Bounds on the charge gap of an eight-site piece of the triangular lattice in the Hubbard model

The sites, with one orbital each, lie on a triangular grid:

 1   2   3   4
   5       6   7
         8

The 10 nearest-neighbour bonds are 1–2–3–4, 6–7, 1–5, 2–5, 3–6, 4–6, 4–7 and 6–8. The Hamiltonian is H = −t Σ hᵢⱼ + Σ εᵢnᵢ + U Σ nᵢ↑nᵢ↓, where hᵢⱼ = Σσ (c†ᵢσ cⱼσ + h.c.) hops along a bond. Here t = 1 and U = 8, so energies are in units of t. The site energy εᵢ is −2 on site 8, and 0 elsewhere.

E(N) is the lowest energy of this finite lattice model with N electrons and any spin. We bound Δ = E(9) + E(7) − 2E(8).

Bounds are rounded outwards (lower ones down, upper ones up). Differences and percentages come from the printed numbers.

The one-electron levels are −3.0164, −2.1672, −1.7399, −0.1924, 1 (twice), 1.1800 and 1.9360, so eight free electrons close a shell below a gap of 1.1924.

energy | N = 7 | N = 8 | N = 9 | second difference
free electrons | −14.0394 | −14.2318 | −13.2318 | 1.1924
least interaction energy | 0 | 0 | 8 | 8
best determinant found (upper bounds) | −5.490 | −3.993 | 1.842 | 4.338
Lanczos vector (upper bounds) | −6.786 | −4.756 | 1.090 | 3.816

The Lanczos vectors have spins 1/2, 0 and 1/2. To prove Δ > 0, lower bounds on E(7) and E(9) must add up to more than 2×(−4.756) = −9.512. For each N we minimize ⟨H⟩ over moments for which ⟨A†B⟩ is a positive semidefinite matrix and ⟨A†(Σnᵢ − N)⟩ = 0, averaging over the symmetry (1↔5), and verify the dual solution in interval arithmetic. For N = 7 and 9 every multiplet has a member with total Sᶻ = ½, so that is fixed too. Rung 0 draws A and B from 1, cᵢσ, nᵢ, nᵢ↑nᵢ↓, cᵢ↑cᵢ↓ and the spins Sᵢ, and each later rung adds a family, all together with adjoints, spin-rotated images and i ↔ j.

rung | added | most moments | seconds | E(7) ≥ | E(8) ≥ | E(9) ≥ | Δ ≥ | Δ ≤
0 | – | 304 | 0.2 | −12.438 | −12.092 | −5.066 | −7.992 | 18.488
1 | nᵢ↓cᵢ↑ on the 8 sites | 434 | 0.2 | −7.989 | −6.042 | −0.445 | 1.078 | 6.388
2 | Sᶻᵢcⱼ↑ + S⁻ᵢcⱼ↓ on the 10 bonds | 1038 | 1.3 | −7.257 | −5.061 | 0.603 | 2.858 | 4.426
3 | Sᶻᵢcₖ↑ + S⁻ᵢcₖ↓ on the 8 pairs i, k two bonds apart | 1880 | 5.9 | −7.116 | −4.904 | 0.689 | 3.085 | 4.112
4 | c†c and cc on all 28 pairs (the D, Q and G conditions) | 3384 | 32 | −7.042 | −4.888 | 0.758 | 3.228 | 4.080
5 | Sᵢ×Sⱼ on the 10 bonds | 3898 | 44 | −7.038 | −4.879 | 0.764 | 3.238 | 4.062

Rung 1 is the first to prove Δ > 0. By the last, eight electrons are favoured over both 7 and 9 for every chemical potential between −4.756 + 7.038 = 2.282 and 0.764 + 4.756 = 5.520. From rung 2 on, the interaction provably widens the free gap of 1.1924. Rung 3 shows that the determinants' 4.338 is too high. The last brackets on the three energies are 0.252, 0.123 and 0.326 wide, which makes that on Δ 0.824 wide, or 22% of the trial states' |Δ|.

Rung 3 gives these bounds when it is told less about the sector.

rung 3 with | E(7) ≥ | E(8) ≥ | E(9) ≥ | Δ ≥ | Δ ≤
no condition on Sᶻ | −7.128 | −4.904 | 0.663 | 3.047 | 4.112
only ⟨Σnᵢ⟩ = N | −7.129 | −4.904 | 0.663 | 3.046 | 4.112

These are some of the last rung's uncertified moments, with the symmetry-averaged trial states' in brackets.

moment | N = 7 | N = 8 | N = 9
⟨n₁⟩ | 0.876 (0.926) | 0.993 (0.990) | 1.041 (0.993)
⟨n₂⟩ | 0.842 (0.894) | 1.004 (1.013) | 1.069 (1.044)
⟨n₃⟩ | 0.858 (0.871) | 0.994 (0.997) | 1.105 (1.073)
⟨n₄⟩ | 0.817 (0.745) | 0.995 (0.993) | 1.102 (1.117)
⟨n₆⟩ | 0.819 (0.762) | 0.989 (0.987) | 1.119 (1.124)
⟨n₇⟩ | 0.909 (0.881) | 0.989 (0.987) | 1.074 (1.098)
⟨n₈⟩ | 1.002 (0.994) | 1.044 (1.043) | 1.448 (1.558)
Σ⟨nᵢ↑nᵢ↓⟩ | 0.239 (0.239) | 0.338 (0.324) | 1.219 (1.232)

Around other electron numbers, rung 3 gives:

N | E(N) ≥ | E(N) ≤ | Δ ≥ | trial Δ | Δ ≤
4 | −8.784 | −8.597 | – | – | –
5 | −9.379 | −9.301 | 1.089 | 1.443 | 1.599
6 | −8.729 | −8.562 | 0.629 | 1.037 | 1.371
7 | −7.116 | −6.786 | −0.061 | 0.254 | 0.914
8 | −4.904 | −4.756 | 3.085 | 3.816 | 4.112
9 | 0.689 | 1.090 | 0.084 | 0.689 | 1.491
10 | 7.168 | 7.625 | −0.150 | 0.481 | 1.395
11 | 14.411 | 14.641 | 0.576 | 1.093 | 1.553
12 | 22.690 | 22.750 | – | – | –